Choosing moments to bound the energy of a nine-site piece of the triangular lattice in the attractive Hubbard model

The sites, with one orbital each, lie on a triangular grid:

 1   2   3
   4       5   6
 7   8   9

The 11 nearest-neighbour bonds are 1–2–3, 5–6, 7–8–9, 1–4, 2–4, 3–5, 4–7, 4–8 and 5–9. The Hamiltonian is H = −t Σ hᵢⱼ + U Σ nᵢ↑nᵢ↓, where hᵢⱼ = Σσ (c†ᵢσ cⱼσ + h.c.) hops along a bond. Here t = −1 and U = −2, so energies are in units of |t|.

E₀ is the lowest energy of this finite lattice model with five electrons. Which of 10 families of constraints raise a lower bound on it most cheaply?

Bounds are rounded outwards (lower ones down, upper ones up). Unless stated otherwise, gaps and percentages come from the printed numbers.

The one-electron levels are −2.102, −1.474, −1.414, −1, 0, 0.139, 1.414, 1.695 and 2.742, so five free electrons leave an open shell, with one in the orbital at −1.414, at a total of −8.57. With the interaction, the best determinant found gives E₀ ≤ −10.2995, and a Lanczos vector of spin 1/2 over 3024 determinants gives E₀ ≤ −10.5821. Their difference, 0.2826, serves as the correlation energy.

A ground state chosen with total Sᶻ = ½ makes the matrix ⟨A†B⟩ positive semidefinite for A, B in any list of operators, and has ⟨A†(Σnᵢ − 5)⟩ = ⟨A†(Sᶻ − ½)⟩ = 0, so the least ⟨H⟩ under these conditions is a lower bound. The first list has 1, cᵢσ, nᵢ, nᵢ↑nᵢ↓, cᵢ↑cᵢ↓, the spins Sᵢ and their adjoints. Operators that lead to an impossible sector are set to annihilate the state. Averaging over the symmetry (1↔7, 2↔8, 3↔9) leaves 282 unknown moments, and the bound is −12.5658, which up to rounding is the free value plus U for two pairs. No state has the optimal moments found. They make site 4 empty, single and double with probabilities p₀ = 0.402, p₁ = 0.000 and p₂ = 0.598, for which Cauchy–Schwarz limits √(⟨h₁₄⟩² + ⟨h₂₄⟩² + ⟨h₄₇⟩² + ⟨h₄₈⟩²) to √(8p₁)(√p₀ + √p₂) = 0.00, yet they have √(1.073² + 0.821² + 1.073² + 0.821²) = 1.91.

At site 2 the equations of motion are
  [c₂↑, H] = c₁↑ + c₃↑ + c₄↑ − 2n₂↓c₂↑,
  [n₂↓c₂↑, H] = −2n₂↓c₂↑ + (n₂↓c₁↑ − S⁻₂c₁↓ + c†₁↓c₂↑c₂↓) + (n₂↓c₃↑ − S⁻₂c₃↓ + c†₃↓c₂↑c₂↓) + (n₂↓c₄↑ − S⁻₂c₄↓ + c†₄↓c₂↑c₂↓).
They suggest some of these 10 candidates, each taken together with adjoints, spin-rotated images and i ↔ j:
- Hubbard operators: nᵢ↓cᵢ↑ on the 9 sites
- bond hops: c†ᵢσ cⱼσ′ on the 11 bonds
- spin-dressed electrons: Sᶻᵢcⱼ↑ + S⁻ᵢcⱼ↓ on the 11 bonds
- pair-dressed holes: c†ⱼ↓cᵢ↑cᵢ↓ on the 11 bonds
- spin-3/2 operators: S⁺ᵢcⱼ↓ on the 11 bonds
- electron triples: cᵢ↑cᵢ↓cⱼ↑ on the 11 bonds
- distant charge dressings: nᵢcₖ↑ on the 13 pairs i, k two bonds apart
- distant pair dressings: c†ₖ↓cᵢ↑cᵢ↓ on the 13 pairs i, k two bonds apart
- two-site density matrices: ρ ⪰ 0 on the 11 bonds
- three-site density matrices: ρ ⪰ 0 on the 15 connected triples

Each round tries every candidate left. The table gives the share of the remaining gap that it closes, and in brackets the moments that it adds. Of those that close at least 2% and a third of the round's largest share, the best per added moment is kept. A row ends when its family is kept. We stop after six rounds. Figures for sets whose bounds aren't printed use unrounded values.

candidate | round 1 | round 2 | round 3 | round 4 | round 5 | round 6
Hubbard operators | 70% (120) | 62% (84)
bond hops | 70% (622) | 62% (598) | 24% (598) | 12% (523) | 12% (482) | 4% (482)
spin-dressed electrons | 31% (427) | 19% (391) | 30% (541)
pair-dressed holes | 0% (375) | 19% (351) | 22% (507) | 36% (825)
spin-3/2 operators | 1% (632) | 10% (602) | 8% (752) | 22% (909) | 18% (1184) | 15% (1184)
electron triples | 0% (308) | 0% (284) | 0% (284) | 0% (262) | 34% (148)
distant charge dressings | 0% (515) | 0.1% (515) | 9% (637) | 12% (1108) | 13% (1481) | 12% (1481)
distant pair dressings | 0% (479) | 5% (479) | 7% (635) | 9% (1075) | 16% (1432) | 14% (1372)
two-site density matrices | 34% (36)
three-site density matrices | 75% (1356) | 62% (1320) | 39% (1278) | 37% (1069) | 46% (864) | 21% (864)

round | added | moments | largest block | seconds for the kept set | E₀ ≥ | gap/correlation energy
1 | two-site density matrices | 318 | 17 | 0.1 | −11.8971 | 465%
2 | Hubbard operators | 402 | 17 | 0.2 | −11.0853 | 178%
3 | spin-dressed electrons | 943 | 24 | 1.0 | −10.9355 | 125%
4 | pair-dressed holes | 1768 | 36 | 2.8 | −10.8097 | 81%
5 | electron triples | 1916 | 36 | 3.8 | −10.7332 | 53%
6 | three-site density matrices | 2780 | 36 | 11 | −10.7008 | 42%

The pair-dressed holes work together with the two-site density matrices: they raise the bound by under 0.001 in round 1, but by 0.247 in round 2. Once the Hubbard operators are in, the gain from bond hops falls from 0.815 to 0.122. Leaving one family out of the final set multiplies its gap by 1.00 (two-site density matrices), 1.90 (Hubbard operators), 1.46 (spin-dressed electrons), 1.86 (pair-dressed holes), 1.03 (electron triples) and 1.27 (three-site density matrices).

Here are some uncertified moments of the optima found, beside the symmetry-averaged trial state's. Some spin correlations are left out.

moment | round 1 | round 2 | round 6 | trial state
⟨n₁⟩ | 0.359 | 0.388 | 0.343 | 0.338
⟨n₂⟩ | 0.698 | 0.677 | 0.637 | 0.523
⟨n₃⟩ | 0.493 | 0.501 | 0.502 | 0.489
⟨n₄⟩ | 1.053 | 1.024 | 1.140 | 1.337
⟨n₅⟩ | 0.684 | 0.693 | 0.739 | 0.803
⟨n₁↑n₁↓⟩ | 0.122 | 0.112 | 0.076 | 0.060
⟨n₂↑n₂↓⟩ | 0.248 | 0.215 | 0.160 | 0.095
⟨n₃↑n₃↓⟩ | 0.142 | 0.124 | 0.108 | 0.091
⟨n₄↑n₄↓⟩ | 0.425 | 0.357 | 0.388 | 0.486
⟨n₅↑n₅↓⟩ | 0.241 | 0.199 | 0.201 | 0.216
⟨h₁₂⟩ | −0.381 | −0.400 | −0.308 | −0.214
⟨h₁₄⟩ | −0.660 | −0.724 | −0.741 | −0.903
⟨h₂₃⟩ | −0.954 | −0.928 | −0.895 | −0.796
⟨h₂₄⟩ | −0.985 | −0.820 | −0.864 | −0.831
⟨h₃₅⟩ | −0.937 | −0.884 | −0.923 | −0.990
⟨S₁·S₂⟩ | – | – | −0.012 | −0.001
⟨S₁·S₄⟩ | – | – | −0.052 | −0.064
⟨S₂·S₃⟩ | – | – | −0.060 | −0.043
⟨S₂·S₄⟩ | – | – | −0.055 | −0.052

The mean occupations per one-electron orbital, each rounded on its own, are:

level | round 1 | round 2 | round 6 | trial state
−2.102 | 1.965 | 1.865 | 1.927 | 1.912
−1.474 | 1.601 | 1.469 | 1.601 | 1.883
−1.414 | 1.363 | 1.260 | 1.140 | 0.986
−1.000 | 0.057 | 0.327 | 0.207 | 0.099
0.000 | 0.005 | 0.028 | 0.038 | 0.029
0.139 | 0.005 | 0.022 | 0.028 | 0.029
1.414 | 0.0001 | 0.011 | 0.020 | 0.015
1.695 | 0.004 | 0.009 | 0.018 | 0.023
2.742 | 0.001 | 0.009 | 0.022 | 0.024

With the multipliers checked in interval arithmetic, the families kept give −10.7008 ≤ E₀ ≤ −10.5821. For other values of U, here is the bracket with the first list and Hubbard operators, and the share of it that one more family closes.

U | −8 | 1 | 2 | 4 | 8 | 16
E₀ ≤ | −20.107 | −7.918 | −7.511 | −7.014 | −6.630 | −6.377
E₀ ≥ | −21.649 | −8.166 | −8.046 | −7.954 | −7.888 | −7.845
bond hops | 21% | 25% | 36% | 40% | 41% | 41%
spin-dressed electrons | 21% | 57% | 61% | 62% | 64% | 66%
pair-dressed holes | 22% | 13% | 10% | 6% | 3% | 1%
spin-3/2 operators | 5% | 2% | 1% | 1% | 0.3% | 0.2%
electron triples | 0% | 0% | 0% | 0% | 0% | 0%
distant charge dressings | 6% | 9% | 7% | 6% | 4% | 4%
distant pair dressings | 8% | 10% | 6% | 3% | 1% | 0.3%
two-site density matrices | 30% | 5% | 4% | 3% | 2% | 1%
three-site density matrices | 64% | 46% | 52% | 55% | 57% | 56%